A sum of squares for a Heisenberg magnet on a graph of five sites and five bonds

Site i has spin sᵢ and spin vector Sᵢ (ħ = 1). Enclose the lowest eigenvalue E₀ of
  (a) H = 3S₁·S₂ + S₂·S₃ + 3S₂·S₄ + 2S₃·S₄ + 2S₄·S₅, with all spins 1/2
  (b) H = S₁·S₂ + S₂·S₃ + 2S₂·S₄ + S₃·S₄ + S₄·S₅, with all spins 1/2

Bounds are rounded outwards (lower ones down, upper ones up). Percentages come from the rounded numbers as printed.

(a) The aim is to write the energy as a constant plus squares A†A, whose means cannot be negative. Write [i j] for 4Sᵢ·Sⱼ. For spins ½, [i j]² = 3 − 2[i j] and [i j][j k] + [j k][i j] = 2[i k]. Let K = 4H = 3[1 2] + [2 3] + 3[2 4] + 2[3 4] + 2[4 5], and take
  A₁ = 11 − [1 4] + [2 4] + 3[3 4] + 3[4 5]
    A₁² = 181 − 24[1 4] + 20[2 4] + 48[3 4] + 48[4 5] − 2[1 2] − 6[1 3] − 6[1 5] + 6[2 3] + 6[2 5] + 18[3 5]
  A₂ = 13 + 4[1 2] + [2 3] + 3[2 4]
    A₂² = 247 + 72[1 2] + 24[2 3] + 60[2 4] + 8[1 3] + 24[1 4] + 6[3 4]
  A₃ = 4 + [1 2] + [1 5] − [3 5]
    A₃² = 25 + 6[1 2] + 6[1 5] − 10[3 5] + 2[2 5] − 2[1 2][3 5] − 2[1 3]
Let W = 3A₁² + 3A₂² + 3A₃², and compare it with the energy term by term:
operator | coefficient in W | in 80K
[1 2] | 3·(−2) + 3·72 + 3·6 = 228 | 240
[2 3] | 3·6 + 3·24 = 90 | 80
[2 4] | 3·20 + 3·60 = 240 | 240
[3 4] | 3·48 + 3·6 = 162 | 160
[4 5] | 3·48 = 144 | 160
[1 4] | 3·(−24) + 3·24 = 0 | 0
[1 3] | 3·(−6) + 3·8 + 3·(−2) = 0 | 0
[1 5] | 3·(−6) + 3·6 = 0 | 0
[2 5] | 3·6 + 3·2 = 24 | 0
[3 5] | 3·18 + 3·(−10) = 24 | 0
[1 2][3 5] | 3·(−2) = −6 | 0
1 | 3·181 + 3·247 + 3·25 = 1359 | 0
So 80K = W − 1359 + 12[1 2] − 10[2 3] − 2[3 4] + 16[4 5] − 24[2 5] − 24[3 5] + 6[1 2][3 5]. As ⟨W⟩ ≥ 0 and each bracket is −3 or 1, 4E₀ ≥ (−1359 − 36 − 10 − 2 − 48 − 24 − 24 − 18)/80 = −19.0125.

For an upper bound, take −2a + 2b − c, where a = (1,2)(3,4), b = (1,2)(4,5), c = (1,5)(2,4) are products of singlets (↑↓ − ↓↑)/√2, with the free spin up. Between two of them, Sᵢ·Sⱼ is −3/4 or 3/4 times the overlap if their bonds link i to j in an odd or even number of steps, and otherwise 0. So
  ⟨a|H|a⟩ = (3/4)(−3 − 2) = −15/4
  ⟨a|b⟩ = −1/2, ⟨a|H|b⟩ = (−3/8)(−3 − 2 − 2) = 21/8
  ⟨a|c⟩ = 1/4, ⟨a|H|c⟩ = (3/16)(−3 + 1 − 3 − 2 − 2) = −27/16
  ⟨b|H|b⟩ = (3/4)(−3 − 2) = −15/4
  ⟨b|c⟩ = −1/2, ⟨b|H|c⟩ = (−3/8)(−3 − 3 − 2) = 3
  ⟨c|H|c⟩ = (3/4)(−3) = −9/4
and ⟨H⟩ = [4·(−15/4) − 8·(21/8) + 4·(−27/16) + 4·(−15/4) − 4·3 − 9/4]/[4 − 8·(−1/2) + 4·(1/4) + 4 − 4·(−1/2) + 1] = −9/2 = −4.5.

Hence −4.7532 ≤ E₀ ≤ −4.5, a gap of 5.6% of the trial energy's depth below the spectrum's mean (at 0). Numerically (uncertified) E₀ ≈ −4.5163, so the lower bound has 94% of the slack.

(b) H is unchanged by the site permutation (1 5)(2 4). Average the ground state over the group that this generates, and write ≃ between operators that then have equal means. Let K = 4H ≃ 2[1 2] + 2[2 3] + 2[2 4], and take
  A₁ = [1 3] + [1 4]
    A₁² = 6 − 2[1 3] + 2[3 4] − 2[1 4] ≃ 6 − 2[1 3] + 2[2 3] − 2[1 4]
  A₂ = 13 + 3[1 2] + 2[2 3] + 3[2 4]
    A₂² = 235 + 60[1 2] + 44[2 3] + 60[2 4] + 12[1 3] + 18[1 4] + 12[3 4] ≃ 235 + 60[1 2] + 56[2 3] + 60[2 4] + 12[1 3] + 18[1 4]
Let W = 2A₁² + A₂²:
operator | in W | in 30K
[1 2] | 60 | 60
[2 3] | 2·2 + 56 = 60 | 60
[2 4] | 60 | 60
[1 3] | 2·(−2) + 12 = 8 | 0
[1 4] | 2·(−2) + 18 = 14 | 0
1 | 2·6 + 235 = 247 | 0
So 30K ≃ W − 247 − 8[1 3] − 14[1 4]. Thus 4E₀ ≥ (−247 − 8 − 14)/30 = −269/30 ≥ −8.9667.

For an upper bound, take a + 2b − 2c, where a = (1,2)(3,4), b = (1,5)(2,4), c = (1,2)(4,5). So
  ⟨a|H|a⟩ = (3/4)(−1 − 1) = −3/2
  ⟨a|b⟩ = 1/4, ⟨a|H|b⟩ = (3/16)(−1 + 1 − 2 − 1 − 1) = −3/4
  ⟨a|c⟩ = −1/2, ⟨a|H|c⟩ = (−3/8)(−1 − 1 − 1) = 9/8
  ⟨b|H|b⟩ = (3/4)(−2) = −3/2
  ⟨b|c⟩ = −1/2, ⟨b|H|c⟩ = (−3/8)(−1 − 2 − 1) = 3/2
  ⟨c|H|c⟩ = (3/4)(−1 − 1) = −3/2
and ⟨H⟩ = [−3/2 + 4·(−3/4) − 4·(9/8) + 4·(−3/2) − 8·(3/2) + 4·(−3/2)]/[1 + 4·(1/4) − 4·(−1/2) + 4 − 8·(−1/2) + 4] = −33/16 = −2.0625.

Hence −2.2417 ≤ E₀ ≤ −2.0625, a gap of 8.7% of the trial energy's depth below the spectrum's mean (at 0). Numerically E₀ ≈ −2.0887, so the lower bound has 85% of the slack.